The spectral gap from a supersymmetric partner

(a) On the line let W = 2x³ + 3x² and H₋ = −d²/dx² + W² − W′. Its gap Δ is the slowest relaxation rate of the diffusion dX = −2W(X)dt + √2·dB. Bound Δ.
(b) As in (a), with W = 3x³ + 3x².

Bounds are rounded outwards (lower ones down, upper ones up). Percentages come from the rounded numbers as printed.

(a) With Q = d/dx + W, H₋ = Q†Q annihilates the normalizable exp(−∫W). QQ† has the same spectrum without that zero, so Δ is the lowest level of H = QQ† = −d²/dx² + V, with V = W² + W′. Here V = 4x⁶ + 12x⁵ + 9x⁴ + 6x² + 6x.

The Bakry–Émery bound Δ ≥ inf 2W′ says nothing, as 2W′ = 12x² + 12x gets down to about −3.0.

For real w(x), integrating ‖ψ′ + wψ‖² by parts gives H = A†A + U, with A = d/dx + w and U = V + w′ − w². As A†A ≥ 0, Δ ≥ inf U, and a number lies under U if the difference can be written with no negative term.

With w = bx + a, U = 4x⁶ + 12x⁵ + 9x⁴ + (6 − b²)x² + (6 − 2ab)x + b − a², and inf U is largest near a = 1.13 and b = 2.37. For w = 12x/5 + 6/5,
  w′ = 12/5 and w² = 144x²/25 + 144x/25 + 36/25
  U = 4x⁶ + 12x⁵ + 9x⁴ + 6x²/25 + 6x/25 + 24/25
  U − 9/10 = 4x⁶ + 12x⁵ + 9x⁴ + 6x²/25 + 6x/25 + 3/50 = 4x⁴(x + 3/2)² + (6/25)(x + 1/2)² ≥ 0
so Δ ≥ 9/10 = 0.9.

No orthogonality is needed for an upper bound on the partner. Take ψ = φ = e^(−4(x + 1/2)²/3), so that ψ′/φ = −8x/3 − 4/3. Averaging over the normalized φ², x is Gaussian with mean −1/2 and variance 3/16, so ⟨x⟩ = −1/2, ⟨x²⟩ = 7/16, ⟨x⁴⟩ = 115/256, ⟨x⁵⟩ = −271/512 and ⟨x⁶⟩ = 2809/4096. Then
  kinetic = ⟨64x²/9 + 64x/9 + 16/9⟩ = 28/9 − 32/9 + 16/9 = 4/3
  potential = ⟨4x⁶ + 12x⁵ + 9x⁴ + 6x² + 6x⟩ = 2809/1024 − 813/128 + 1035/256 + 21/8 − 3 = 61/1024
and Δ ≤ 4/3 + 61/1024 = 4279/3072 < 1.393.

So 0.900 ≤ Δ ≤ 1.393, a gap of 36% of Δ itself. Numerically (uncertified) Δ ≈ 1.3598. On the same scale the lower bound misses it by 34%, and the upper by 2.4%.

(b) Here V = 9x⁶ + 18x⁵ + 9x⁴ + 9x² + 6x.

The Bakry–Émery bound Δ ≥ inf 2W′ says nothing, as 2W′ = 18x² + 12x gets down to about −2.0.

With w = ax, U = 9x⁶ + 18x⁵ + 9x⁴ + (9 − a²)x² + 6x + a, and inf U is largest near a = 1.92. For w = 2x,
  w′ = 2 and w² = 4x²
  U = 9x⁶ + 18x⁵ + 9x⁴ + 5x² + 6x + 2
  U − 1/5 = 9x⁶ + 18x⁵ + 9x⁴ + 5x² + 6x + 9/5 = 9x⁴(x + 1)² + 5(x + 3/5)² ≥ 0
so Δ ≥ 1/5 = 0.2.

With w = bx + a, U = 9x⁶ + 18x⁵ + 9x⁴ + (9 − b²)x² + (6 − 2ab)x + b − a², and inf U is largest near a = 0.998 and b = 3.00. For w = 3x + 1,
  w′ = 3 and w² = 9x² + 6x + 1
  U = 9x⁶ + 18x⁵ + 9x⁴ + 2
  U − 2 = 9x⁶ + 18x⁵ + 9x⁴ = 9x⁴(x + 1)² ≥ 0
so Δ ≥ 2.

Take ψ = φ = e^(−15(x + 1/3)²/8), so that ψ′/φ = −15x/4 − 5/4. Averaging over the normalized φ², x is Gaussian with mean −1/3 and variance 2/15, so ⟨x⟩ = −1/3, ⟨x²⟩ = 11/45, ⟨x⁴⟩ = 313/2025, ⟨x⁵⟩ = −173/1215 and ⟨x⁶⟩ = 2743/18225. Then
  kinetic = ⟨225x²/16 + 75x/8 + 25/16⟩ = 55/16 − 25/8 + 25/16 = 15/8
  potential = ⟨9x⁶ + 18x⁵ + 9x⁴ + 9x² + 6x⟩ = 2743/2025 − 346/135 + 313/225 + 11/5 − 2 = 31/81
and Δ ≤ 15/8 + 31/81 = 1463/648 < 2.258.

So 2.000 ≤ Δ ≤ 2.258, a gap of 12% of Δ itself. Numerically (uncertified) Δ ≈ 2.2208. On the same scale the lower bounds 0.200 and 2.000 miss it by 91% and 9.9%, and the upper by 1.7%.